Particular solutions in a convex triangle

The vertices are A(0, 0), B(3, 0) and C(1, 1), anticlockwise. Enclose the lowest eigenvalues of the continuum −∇² with hard walls.

Bounds are rounded outwards (lower ones down, upper ones up), and the relative error ε is rounded up.

In polar coordinates about a corner, with θ = 0 on the next side and continuous across the polygon, write [ν] = J_ν(4.41r) sin νθ. If ν is a multiple of 180°/angle, this vanishes on both adjacent sides. The sum u of the terms below solves −∇²u = 4.41²u exactly, and is fitted to be small on the walls. Every fit starts from an accurate finite-element estimate of the level.

corner | angle | terms | r, θ at (1.2, 0.4) | value there
A | 45° | 0.01[4] + 0.01[8] | 1.265, 18.4° | 0.004
B | 26.57° | none | 1.844, 14.0° | 0
C | 108.43° | 1.98[1.660] − 0.4[3.320] + 0.8[4.980] + 0.18[6.640] | 0.6325, 63.4° | 0.996

side | u at its midpoint, corner by corner | proved bound on its size along the side
AB | −0.0018 | 0.018
BC | 0.00062 | 0.0019
CA | 0 | 7.9×10⁻¹⁴⁰

On the disc of radius 0.4 about (1.2, 0.4), the angular mean of u is 1.000 J₀(4.41r), whose square integrates to 1.000²π×0.4²(J₀² + J₁²), with J₀ = 0.361 and J₁ = 0.581 at the rim. So ‖u‖ ≥ 0.484. Then ε = (wall maximum)√area/‖u‖ ≤ 0.018√1.5/0.484 ≤ 0.046, and Moler–Payne puts a level between 4.41²/(1 ± ε), in [18.5, 20.4]. It is λ₁, since finite elements prove λ₂ ≥ 33.9. Longer sums, with the wavenumber refitted, give:

terms | relative error ε | lower | upper | time
8 | 0.041 | 18.6 | 20.3 | 50 ms
16 | 1.3×10⁻⁵ | 19.46260 | 19.46311 | 90 ms
24 | 1.7×10⁻⁷ | 19.4628511 | 19.4628579 | 0.1 s

With one corner left out and all 24 terms placed at the others, ε is 0.031 without C (ν = 1.660), 4.1×10⁻⁸ without B (ν = 6.776) and 2.6×10⁻⁹ without A (ν = 4).

Higher levels are enclosed in the same way, and numbered by finite-element bounds on their neighbours.

level | the one before ≤ | the next ≥ | ε, 24 terms | enclosure
2 | 19.5 | 48.2 | 2.1×10⁻⁷ | 34.209131 to 34.209146
3 | 34.3 | 58.5 | 1.7×10⁻⁶ | 48.83485 to 48.83502
4 | 48.9 | 68.2 | 2.0×10⁻⁶ | 59.49266 to 59.49291